Two-dimensional He in a trap, odd under reflection: a lower bound from the local energy, built term by term

Electrons 1 and 2 move in the xy plane around a fixed nucleus of charge 2. Their distances from it are a and b, and from each other u, and ∇ acts on the coordinates of both. A harmonic trap of frequency 0.4 pulls both towards the nucleus. E is the lowest level with orbital angular momentum 0 whose spatial wave function is odd under y → −y. In atomic units
  H = −∇²/2 + V, with V = −2/a − 2/b + 1/u + 2a²/25 + 2b²/25.
A large variational calculation gives E ≈ −0.79630 (computed). The task is to prove a lower bound without a basis set.

The configurations are |a − b| ≤ u ≤ a + b. The cosines of the triangle's angles at 1, 2 and the nucleus are c₁ = (a² + u² − b²)/(2au), c₂ = (b² + u² − a²)/(2bu) and c = (a² + b² − u²)/(2ab). The Cartesian coordinates x₁, y₁, x₂, y₂ are measured from the nucleus. The lowest state is unique and has no nodes beyond those that its symmetry forces, so it is χ times a function of a, b and u that is symmetric in a and b, where χ = x₁y₂ − y₁x₂. As ∇²χ = 0, ∇²(χf) = χΔf, where Δf = ∇²f + 2∇χ·∇f/χ. Then
  |∇a|² = 1, |∇b|² = 1, |∇u|² = 2, ∇a·∇b = 0, ∇a·∇u = c₁, ∇b·∇u = c₂, Δa = 3/a, Δb = 3/b, Δu = 6/u.

The local energy of φ = χ exp(−S) is
  W = Hφ/φ = V + ΔS/2 − |∇S|²/2.
For any state ψ of this form, integration by parts gives ⟨ψ|H − W|ψ⟩ = ∫|∇ψ − ψ∇φ/φ|²/2 ≥ 0, so E ≥ inf W (Barta's inequality). Here S must be finite inside the region. It may have cusps, but no kink across a surface, which would add a delta function to W. W is concave in the coefficients of S, so optimizing them is a convex problem with one constraint for each configuration, and only a few constraints are active. Adding a multiple of f to S changes W at the rate Δf/2 − ∇S·∇f. It can raise the best bound by at most its coefficient times the sum of these rates, weighted by the active constraints' Lagrange multipliers. Limits are for ε → 0⁺. Where W diverges, the constraint is that its leading coefficient is not negative, and the rates are those of that coefficient. The rates use the printed coefficients. Multipliers and optimized values are only computed. The multipliers add up to 1, apart from those where W diverges, and negligible ones are left out. “Proved” means that W ≥ the bound, with its denominators cleared, was verified rigorously for all configurations by Bernstein subdivision. Proved bounds are rounded down, and the gaps and their percentages come from the bounds and E as printed.

Start with S = α(a + b) + βu + γ(a² + b²), for which
  W = (3α − 4)/(2a) + (3α − 4)/(2b) + (3β + 1)/u + 8γ − β² + 2a²/25 + 2b²/25 − (α + 2γa)²/2 − (α + 2γb)²/2 − βc₁(α + 2γa) − βc₂(α + 2γb).
With γ = 0.05, β = −0.1 and α = 1.35, E ≥ −0.938 is proved, which leaves a gap of 0.14 to the computed E.
At the optimum, the active constraints are:
  (1) a = 1.46, b = 1.46, u = 2.53 (120° apart as seen from the nucleus): multiplier 0.59
  (2) a = 2.23, b = 0.45, u = 1.78 (in line on the same side of the nucleus): multiplier 0.41
Constraint (1) lies on a = b, where
  W = −β²(4b² − u²)/(4b²) + (3α − 4)/b + (3β + 1)/u + 8γ + 4b²/25 − (α + 0.5βu/b + 2γb)².

Each new term comes from a scan of simple ones, with constants sized from the variational wave function. Every candidate in turn is added, with all the coefficients roughly optimized, and one is picked by how much of the gap it closes, with a penalty for a long Δf. The other candidates shown are sampled afterwards, favouring those that gain, but leaving out any that beat it or nearly tie. Pairs of the candidates shown are tried too, though some may be skipped. A pair is kept only if it looks clearly better than those tried that include the term picked and have no tiny coefficient. The search also tries dropping a term that it added earlier, or changing any constant in it. These tries are reported only when they are adopted.

Round 1. About 110 candidates are tried for a term δf, including these:
  f = u²/(a + b), Δf = 16/(a + b) − 3u²/(a(a + b)²) − 3u²/(b(a + b)²) − 4u(c₁ + c₂)/(a + b)² + 4u²/(a + b)³.
  f = b(a − u)/(1 + a + u) + a(b − u)/(1 + b + u).
  f = a²/(2 + a + b + u) + b²/(2 + a + b + u).
  f = ln(3 + a² + b² + u²), Δf = 4(24 + 7a² + 7b² + 4u²)/(3 + a² + b² + u²)².
  f = ab/(a + b + u), Δf = 3a/(b(a + b + u)) + 3b/(a(a + b + u)) − a(5 + 2c₂)/(a + b + u)² − 6ab/(u(a + b + u)²) − b(5 + 2c₁)/(a + b + u)² + 4ab(2 + c₁ + c₂)/(a + b + u)³.
  f = (a − b)²/(10 + a + b)³, Δf = 6(a − b)/(a(10 + a + b)³) − 6(a − b)/(b(10 + a + b)³) + 4/(10 + a + b)³ − 9(a − b)²/(a(10 + a + b)⁴) − 9(a − b)²/(b(10 + a + b)⁴) + 24(a − b)²/(10 + a + b)⁵.
With all the coefficients optimized again:
  f | rates at (1), (2) | weighted sum | best δ | bound
  u²/(a + b) | −1.3, 2.9 | 0.42 | 0.026 | −0.928
  b(a − u)/(1 + a + u) + a(b − u)/(1 + b + u) | 0.17, 1.5 | 0.72 | 0.034 | −0.917
  a²/(2 + a + b + u) + b²/(2 + a + b + u) | 0.00099, −0.46 | −0.19 | −0.60 | −0.860
  ln(3 + a² + b² + u²) | −0.64, 0.44 | −0.20 | −0.41 | −0.875
  ab/(a + b + u) | −0.15, 0.70 | 0.20 | 0.33 | −0.869
  (a − b)²/(10 + a + b)³ | 0.00093, −0.0039 | −0.0011 | −16 | −0.922
Keep a²/(2 + a + b + u) + b²/(2 + a + b + u), so that S = α(a + b) + βu + γ(a² + b²) + δ(a²/(2 + a + b + u) + b²/(2 + a + b + u)).
With δ = −0.6, γ = 0.113, β = −0.19 and α = 1.335, E ≥ −0.861 is proved, which leaves a gap of 0.065.
At the optimum, the active constraints are:
  (1) a = 1.55, b = 1.55, u = 2.08 (84° apart as seen from the nucleus): multiplier 0.9
  (2) a = 0.45, b = 0.45, u = 0.83 (135° apart as seen from the nucleus): multiplier 0.06
  (3) a = 1.14, b = 0.26, u = 0.88 (in line on the same side of the nucleus): multiplier 0.04
  (4) a = ε + ε², b = ε², u = ε (both at the nucleus, in line on the same side of the nucleus): ε²W → 3α/2 − 2, multiplier 0.2

Round 2. About 100 candidates are tried for a term ηf, including these:
  f = ln(3 + a + b), Δf = 3/(a(3 + a + b)) + 3/(b(3 + a + b)) − 2/(3 + a + b)².
  f = (a − u)²/(1 + a + u) + (b − u)²/(1 + b + u).
  f = ln(1 + a + b), Δf = 3/(a(1 + a + b)) + 3/(b(1 + a + b)) − 2/(1 + a + b)².
  f = ln(0.2 + a + b − u), Δf = 3/(a(0.2 + a + b − u)) + 3/(b(0.2 + a + b − u)) − 6/(u(0.2 + a + b − u)) − 2(2 − c₁ − c₂)/(0.2 + a + b − u)².
With all the coefficients optimized again:
  f | rates at (1), (2), (3), (4) | weighted sum | best η | bound
  ln(3 + a + b) | −0.17, 1.1, 0.95, 0.5 | 0.051 | 0.70 | −0.845
  (a − u)²/(1 + a + u) + (b − u)²/(1 + b + u) | 0.73, 0.21, 0.89, 0 | 0.71 | 0.069 | −0.829
  ln(1 + a + b) | −0.27, 2.0, 1.7, 1.5 | 0.25 | 0.28 | −0.846
  ln(0.2 + a + b − u) | −0.91, 8.3, −2.9, 7.5 | 1.1 | 0.0011 | −0.859
Keep (a − u)²/(1 + a + u) + (b − u)²/(1 + b + u), so that S = α(a + b) + βu + γ(a² + b²) + δ(a²/(2 + a + b + u) + b²/(2 + a + b + u)) + η((a − u)²/(1 + a + u) + (b − u)²/(1 + b + u)).
With η = 0.069, δ = −0.68, γ = 0.114, β = −0.239 and α = 1.381, E ≥ −0.83 is proved, which leaves a gap of 0.034.
At the optimum, the active constraints are:
  (1) a = 1.62, b = 1.62, u = 2.08 (80° apart as seen from the nucleus): multiplier 0.8
  (2) a = 0.55, b = 0.55, u = 1.1 (in line on opposite sides of the nucleus): multiplier 0.17
  (3) a = 2.3, b = 1.2, u = 1.1 (in line on the same side of the nucleus): multiplier 0.03
  (4) a = 2 + ε, b = ε, u = 2 (electron 2 at the nucleus, in line on the same side of the nucleus): εW → 3α/2 − δ/6 − 8η/3 − 2, multiplier 0.18
  (5) a = 2 + ε, b = 2, u = ε (electrons 1 and 2 together): εW → 3β − 2δ/3 − 32η/3 + 1, multiplier 0.0045
Constraint (2) lies on a = 0.5u, b = 0.5u, where
  W = (6α + 3β − 7)/u + 8γ + u²/25 + 2η/(1 + 1.5u) − 5ηu/(1 + 1.5u)² + 5ηu²/(2(1 + 1.5u)³) + 8δ/(2 + 2u) − 17δu/(2(2 + 2u)²) + 4δu²/(2 + 2u)³ − (α + β + γu + ηu/(1 + 1.5u) − 0.75ηu²/(1 + 1.5u)² + δu/(2 + 2u) − δu²/(2 + 2u)²)².

Round 3. About 100 candidates are tried for a term ζf, including these:
  f = ln(10 + a²) + ln(10 + b²), Δf = 8/(10 + a²) − 4a²/(10 + a²)² + 8/(10 + b²) − 4b²/(10 + b²)².
  f = abu/(5 + a + b + u)³.
  f = ln(3 + (a − b)²), Δf = 6(a − b)/(a(3 + (a − b)²)) − 6(a − b)/(b(3 + (a − b)²)) + 4/(3 + (a − b)²) − 8(a − b)²/(3 + (a − b)²)².
  f = abu/(2 + a + b + u)².
  f = (a − b)²/(1 + a + b), Δf = 6(a − b)/(a(1 + a + b)) − 6(a − b)/(b(1 + a + b)) + 4/(1 + a + b) − 3(a − b)²/(a(1 + a + b)²) − 3(a − b)²/(b(1 + a + b)²) + 4(a − b)²/(1 + a + b)³.
With all the coefficients optimized again:
  f | rates at (1), (2), (3), (4), (5) | weighted sum | best ζ | bound
  ln(10 + a²) + ln(10 + b²) | −0.15, 0.52, −0.23, 0, 0 | −0.039 | −0.35 | −0.8203
  abu/(5 + a + b + u)³ | −0.0032, 0.0038, 0.0019, 0.0082, 0.016 | −0.00031 | −8.8 | −0.8286
  ln(3 + (a − b)²) | 0.67, 0.67, 0.051, −0.86, 0 | 0.50 | 0.030 | −0.8197
  abu/(2 + a + b + u)² | −0.0619, 0.0730, 0.0422, 0.167, 0.333 | −0.0043 | no gain (meaning under about 1% of what is left to gain)
  (a − b)²/(1 + a + b) | 0.472, 0.952, 0.401, −2.67, 0 | 0.071 | 0.016 | −0.8288
Keep ln(3 + (a − b)²), so that S = α(a + b) + βu + γ(a² + b²) + δ(a²/(2 + a + b + u) + b²/(2 + a + b + u)) + η((a − u)²/(1 + a + u) + (b − u)²/(1 + b + u)) + ζ ln(3 + (a − b)²).
With ζ = 0.03, η = 0.073, δ = −0.77, γ = 0.12, β = −0.244 and α = 1.397, E ≥ −0.821 is proved, which leaves a gap of 0.025.
At the optimum, the active constraints are:
  (1) a = 2.06, b = 1.2, u = 2.11 (76° apart as seen from the nucleus): multiplier 0.78
  (2) a = 0.92, b = 0.38, u = 1.3 (in line on opposite sides of the nucleus): multiplier 0.22
  (3) a = 2 + ε, b = 2, u = ε (electrons 1 and 2 together): εW → 3β − 2δ/3 − 32η/3 + 1, multiplier 0.023

Round 4. About 100 candidates are tried for a term κf, including these:
  f = ln(10 + a + u) + ln(10 + b + u), Δf = 3/(a(10 + a + u)) + 6/(u(10 + a + u)) − (3 + 2c₁)/(10 + a + u)² + 3/(b(10 + b + u)) + 6/(u(10 + b + u)) − (3 + 2c₂)/(10 + b + u)².
  f = (a − b)²/(1 + a + b).
  f = ln(10 + a²) + ln(10 + b²).
  f = au/(a + b + u) + bu/(a + b + u), Δf = (6a³b − 2a³u + 12a²b² − 2a²bu + 2a²u² + 6ab³ − 2ab²u + 3au³ − 2b³u + 2b²u² + 3bu³)/(abu(a + b + u)²).
  f = abu/(2 + a + b + u)².
  f = u², Δf = 16.
  f = 1/(10 + a + u) + 1/(10 + b + u), Δf = −3/(a(10 + a + u)²) − 6/(u(10 + a + u)²) + 2(3 + 2c₁)/(10 + a + u)³ − 3/(b(10 + b + u)²) − 6/(u(10 + b + u)²) + 2(3 + 2c₂)/(10 + b + u)³.
With all the coefficients optimized again:
  f | rates at (1), (2), (3) | weighted sum | best κ | bound
  ln(10 + a + u) + ln(10 + b + u) | −0.098, 0.23, 0.5 | −0.014 | −0.28 | −0.8171
  (a − b)²/(1 + a + b) | 0.31, −0.35, 0 | 0.16 | 0.035 | −0.8162
  ln(10 + a²) + ln(10 + b²) | −0.15, 0.46, 0 | −0.016 | −0.24 | −0.8168
  au/(a + b + u) + bu/(a + b + u) | −0.26, 0.79, 3 | 0.04 | 0.088 | −0.8177
  abu/(2 + a + b + u)² | −0.0524, 0.124, 0.333 | −0.0059 | −0.51 | −0.8175
  u² | 1.6, 1.8, 0 | 1.6 | 0.0036 | −0.8150
  1/(10 + a + u) + 1/(10 + b + u) | 0.0086, −0.017, −0.042 | 0.0020 | 1.6 | −0.8174
Keep u², so that S = α(a + b) + βu + γ(a² + b²) + δ(a²/(2 + a + b + u) + b²/(2 + a + b + u)) + η((a − u)²/(1 + a + u) + (b − u)²/(1 + b + u)) + ζ ln(3 + (a − b)²) + κu².
With κ = 0.004, ζ = 0.03, η = 0.0686, δ = −0.76, γ = 0.116, β = −0.2558 and α = 1.399, E ≥ −0.8156 is proved, which leaves a gap of 0.019.
At the optimum, the active constraints are:
  (1) a = 2.04, b = 1.23, u = 2.5 (97° apart as seen from the nucleus): multiplier 0.78
  (2) a = 1.34, b = 0.34, u = 1 (in line on the same side of the nucleus): multiplier 0.12
  (3) a = 0.515, b = 0.515, u = 1.03 (in line on opposite sides of the nucleus): multiplier 0.1
  (4) a = 1.3 + ε, b = 1.3, u = ε (electrons 1 and 2 together): εW → 3β − 507δ/1058 − 4602η/529 + 1, multiplier 0.04

Round 5. Try other constants in the term ln(3 + (a − b)²), written as ln((a − b)² + k):
  k = 0.5: −0.8209
  k = 1: −0.8190
  k = 10: −0.8100
  k = 20: −0.8092
Keep k = 20, so that S = α(a + b) + βu + γ(a² + b²) + δ(a²/(2 + a + b + u) + b²/(2 + a + b + u)) + η((a − u)²/(1 + a + u) + (b − u)²/(1 + b + u)) + ζ ln(20 + (a − b)²) + κu².
With κ = 0.0043, ζ = 0.37, η = 0.069, δ = −0.88, γ = 0.12, β = −0.2683 and α = 1.43, E ≥ −0.8099 is proved, which leaves a gap of 0.014.
At the optimum, the active constraints are:
  (1) a = 2.06, b = 1.12, u = 2.39 (93° apart as seen from the nucleus): multiplier 0.66
  (2) a = 0.63, b = 0.63, u = 0.99 (104° apart as seen from the nucleus): multiplier 0.14
  (3) a = 1.98, b = 1.62, u = 2.93 (109° apart as seen from the nucleus): multiplier 0.1
  (4) a = 1.17, b = 0.46, u = 0.71 (in line on the same side of the nucleus): multiplier 0.08
  (5) a = 1.8, b = 1.8, u = 3.1 (119° apart as seen from the nucleus): multiplier 0.02
  (6) a = 4 + ε, b = ε, u = 4 (electron 2 at the nucleus, in line on the same side of the nucleus): εW → 1.5α − 0.24δ − ζ/3 − 3.36η − 2, multiplier 0.12
  (7) a = 1 + ε, b = 1, u = ε (electrons 1 and 2 together): εW → 3β − 3δ/8 − 15η/2 + 1, multiplier 0.01

Round 6. About 90 candidates are tried for a term νf, including these:
  f = ab/(a + b + u).
  f = au/(5 + a + b + u) + bu/(5 + a + b + u).
  f = ln(2 + a + b − u), Δf = 3/(a(2 + a + b − u)) + 3/(b(2 + a + b − u)) − 6/(u(2 + a + b − u)) − 2(2 − c₁ − c₂)/(2 + a + b − u)².
  f = 1/(1 + a + b), Δf = −3/(a(1 + a + b)²) − 3/(b(1 + a + b)²) + 4/(1 + a + b)³.
  f = b²/(a + u) + a²/(b + u), Δf = 8/(a + u) − 3b²/(a(a + u)²) − 6b²/(u(a + u)²) − 4bc₂/(a + u)² + 2b²(3 + 2c₁)/(a + u)³ + 8/(b + u) − 3a²/(b(b + u)²) − 6a²/(u(b + u)²) − 4ac₁/(b + u)² + 2a²(3 + 2c₂)/(b + u)³.
  f = ln(10 + a²) + ln(10 + b²).
  f = ln(1 + a + b).
With all the coefficients optimized again:
  f | best ν | bound
  ab/(a + b + u) | 0.020 | −0.8091
  au/(5 + a + b + u) + bu/(5 + a + b + u) | −0.092 | −0.8081
  ln(2 + a + b − u) | −0.030 | −0.8085
  1/(1 + a + b) | no gain
  b²/(a + u) + a²/(b + u) | −0.0023 | −0.8089
  ln(10 + a²) + ln(10 + b²) | −0.23 | −0.8068
  ln(1 + a + b) | no gain
Keep ln(10 + a²) + ln(10 + b²), so that S = α(a + b) + βu + γ(a² + b²) + δ(a²/(2 + a + b + u) + b²/(2 + a + b + u)) + η((a − u)²/(1 + a + u) + (b − u)²/(1 + b + u)) + ζ ln(20 + (a − b)²) + κu² + ν(ln(10 + a²) + ln(10 + b²)).
With ν = −0.2, κ = 0.004, ζ = 0.26, η = 0.069, δ = −0.8, γ = 0.132, β = −0.2603 and α = 1.4187, E ≥ −0.8071 is proved, which leaves a gap of 0.011.

In all, S = 1.4187(a + b) − 0.2603u + 0.132(a² + b²) − 0.8(a²/(2 + a + b + u) + b²/(2 + a + b + u)) + 0.069((a − u)²/(1 + a + u) + (b − u)²/(1 + b + u)) + 0.26 ln(20 + (a − b)²) + 0.004u² − 0.2(ln(10 + a²) + ln(10 + b²))
gives E ≥ −0.8071. The gap is 7.6% of the first one. Optimized, all the terms give −0.8068, and leaving out one that was added earlier would give:
  without a²/(2 + a + b + u) + b²/(2 + a + b + u): −0.887
  without (a − u)²/(1 + a + u) + (b − u)²/(1 + b + u): −0.834
  without ln(20 + (a − b)²): −0.8155
  without u²: −0.8131